Onsager's lower bound for U⁸⁺

The uranium ion U⁸⁺ has 84 electrons and a fixed nucleus, with H = Σᵢ(−½∇ᵢ² − 92/rᵢ) + W (continuum, nonrelativistic, atomic units), where W sums 1/rᵢⱼ over 3486 pairs. Bound its lowest energy E by replacing W with a one-electron potential.

Bounds are rounded outwards (lower ones down, upper ones up). Gaps and percentages come from the printed numbers.

The Hartree–Fock determinant [Xe] 4f¹⁴ 5d¹⁰ 5f 6s² 6p³ ⁵F gives E ≤ −25650. Its repulsion, 9229, is a spherical Hartree energy of 9657 less X = 428 for exchange and self-interaction. Dropping W leaves hydrogenic shells with 2, 8, 18, 32 and 24 electrons, so E ≥ −92²(2/2 + 8/8 + 18/18 + 32/32 + 24/50) ≥ −37919.

Smear each electron into a unit cloud ∝ exp(−|x − xᵢ|²/s²). By Newton's theorem two clouds repel by at most 1/rᵢⱼ, and the 84 clouds minus any screening charge σ have positive Coulomb energy, a square that we drop. If σ is a sum of Gaussians with charges q and radii a,

W ≥ Σᵢu(rᵢ) − D,  u(r) = Σq erf(r/√(a² + s²))/r − 1/(√(2π)s),  D = ΣΣqq′/√(π(a² + a′²)).

The electrons are now independent, so E is at least the sum of the 84 lowest levels of −½∇² − 92/r + u, less D. One Gaussian, with q = 65.6, a = 0.21 and s = 0.056, makes u = 65.6 erf(r/√0.047236)/r − 1/(0.056√(2π)) and D = 65.6²/(0.21√(2π)) ≤ 8175.21. Sturm counts bound the levels from below, per electron: 1s² −3899.40, 2s² −736.01, 2p⁶ −732.81, 3s² −188.23, 3p⁶ −182.53, 3d¹⁰ −170.33, 4s² −60.77, 4p⁶ −56.45, 4d¹⁰ −47.23, 5s² −34.14, 5p⁶ −32.38, 4f¹⁴ −32.32, 5d¹⁰ −28.88, 6s² −23.55, 5f⁴ −23.44, so E ≥ −18919.86 − 8175.21 ≥ −27096.

Mean radii run from 0.016 to 1.6, so let each electron take, at each r, the allowed s that makes u largest. Each row refits the parameters (the first four rows start from the later ones), and its gap is measured from −25650.

Gaussians in σ | total charge | allowed widths | E ≥ | gap | gap/X | seconds
1 | 65.6 | 0.056 | −27096 | 1446 | 3.38 | 1
5 | 83.44 | 0.044 | −26544 | 894 | 2.09 | 0.8
4 | 83.5 | 0.026, 0.092 | −26232 | 582 | 1.36 | 1
5 | 83.8 | 0.02, 0.048, 0.13 | −26153 | 503 | 1.18 | 1
1 | 63.5 | all | −26834 | 1184 | 2.77 | 0.5
2 | 76.2 | all | −26163 | 513 | 1.20 | 0.7
3 | 81.1 | all | −26083 | 433 | 1.01 | 2
4 | 83.3 | all | −26066 | 416 | 0.972 | 2
5 | 83.4 | all | −26064 | 414 | 0.967 | 4

Of the first row's gap, more Gaussians alone remove 38%, free widths alone 18%, and both 71%.

With the single width 0.044, (q, a) = (0.74, 0.043), (5.7, 0.055), (15.5, 0.11), (35.3, 0.28), (26.2, 0.82) gives D ≤ 9151.76 and, per electron, the lower bounds 1s² −3815.93, 2s² −681.27, 2p⁶ −670.60, 3s² −176.74, 3p⁶ −167.98, 3d¹⁰ −148.16, 4s² −52.50, 4p⁶ −48.07, 4d¹⁰ −38.91, 4f¹⁴ −25.57, 5s² −20.80, 5p⁶ −19.04, 5d¹⁰ −15.78, 6s² −13.19, 6p⁴ −12.66, so E ≥ −17392.12 − 9151.76 ≥ −26544.

The last row's (q, a) = (1.5, 0.015), (5.7, 0.043), (15.3, 0.11), (33.8, 0.28), (27.1, 0.76) gives D ≤ 9587.66 (the unrounded sum of self-energies near 59.8, 301, 849, 1628, 386 and cross terms near 212, 233, 204, 60.3, 833, 767, 229, 1940, 609, 1276). At a few radii, with one term for each Gaussian and the smeared electron's self-energy last, adding the terms as rounded:

r | best s | u(r) | screened charge 92 − ru
0.01 | 0.011 | 83 + 142 + 156 + 136 + 40 − 36 = 521 | 86.8
0.03 | 0.017 | 47 + 122 + 151 + 135 + 40 − 23 = 472 | 77.8
0.1 | 0.036 | 15.0 + 56.3 + 119.1 + 129.7 + 40.0 − 11.1 = 349.0 | 57.1
0.3 | 0.085 | 5.0 + 19.0 + 50.9 + 96.1 + 38.0 − 4.7 = 204.3 | 30.7
1 | 0.30 | 1.50 + 5.70 + 15.30 + 33.78 + 24.84 − 1.33 = 79.79 | 12.2
3 | 1.2 | 0.50 + 1.90 + 5.10 + 11.26 + 9.01 − 0.33 = 27.44 | 9.7

Its lowest levels, beside those of the bare nucleus:

subshell | electrons | −92²/2n² | level ≥ | running sum
1s | 2 | −4232 | −3726.57 | −7453.14
2s | 2 | −1058 | −655.11 | −8763.36
2p | 6 | −1058 | −635.89 | −12578.70
3s | 2 | −470 | −169.88 | −12918.46
3p | 6 | −470 | −160.08 | −13878.94
3d | 10 | −470 | −141.32 | −15292.14
4s | 2 | −265 | −46.69 | −15385.52
4p | 6 | −265 | −42.07 | −15637.94
4d | 10 | −265 | −33.31 | −15971.04
4f | 14 | −265 | −21.06 | −16265.88
5s | 2 | −169 | −13.56 | −16293.00
5p | 6 | −169 | −11.72 | −16363.32
5d | 10 | −169 | −8.43 | −16447.62
6s | 2 | −118 | −5.18 | −16457.98
5f | 4 | −169 | −4.57 | −16476.26

So E ≥ −16476.26 − 9587.66 ≥ −26064, and the gap of 414 is 1.6% of the upper bound's size and 4.5% of the repulsion. Compared with the determinant, the lowest filling has 3 more in 5f, with 3 fewer in 6p. Deleting each Gaussian in turn, without refitting, costs 63, 416, 1310, 2271 and 461.

Evaluating each step in the determinant splits the gap (uncertified):

source | first row | last row
smearing | 582 | 179
square: clouds about their spherical mean | 336 | 230
square: that mean minus σ | 424 | 2
the rest: orbital relaxation, mesh and rounding | 104 | 3

The hole energy, u minus the potential of σ, stands in for exchange. Per electron:

orbital | ⟨r⟩ | s there | exchange | hole energy | ratio
1s | 0.016 | 0.013 | −32.4 | −49.4 | 1.5
2s | 0.069 | 0.028 | −13.6 | −23.5 | 1.7
2p | 0.058 | 0.025 | −13.5 | −26.1 | 1.9
3s | 0.17 | 0.053 | −6.99 | −12.7 | 1.8
3p | 0.16 | 0.051 | −6.86 | −13.4 | 2.0
3d | 0.14 | 0.046 | −6.71 | −14.1 | 2.1
4s | 0.36 | 0.10 | −3.80 | −6.87 | 1.8
4p | 0.36 | 0.10 | −3.64 | −6.95 | 1.9
4d | 0.36 | 0.10 | −3.37 | −6.95 | 2.1
4f | 0.35 | 0.097 | −2.94 | −6.82 | 2.3
5s | 0.75 | 0.22 | −1.69 | −3.26 | 1.9
5p | 0.78 | 0.23 | −1.53 | −3.14 | 2.1
5d | 0.86 | 0.26 | −1.20 | −2.84 | 2.4
5f | 1.1 | 0.34 | −0.853 | −2.11 | 2.5
6s | 1.5 | 0.51 | −0.553 | −1.36 | 2.5
6p | 1.6 | 0.56 | −0.541 | −1.25 | 2.3

Summed over the determinant's electrons, hole energies overshoot exchange by 34, 95, 125, 116, 30 and 3.7 in shells n = 1, 2, 3, 4, 5 and 6. The gap is 97 times the 5f orbital's binding energy, 4.26, far too coarse for ionization energies.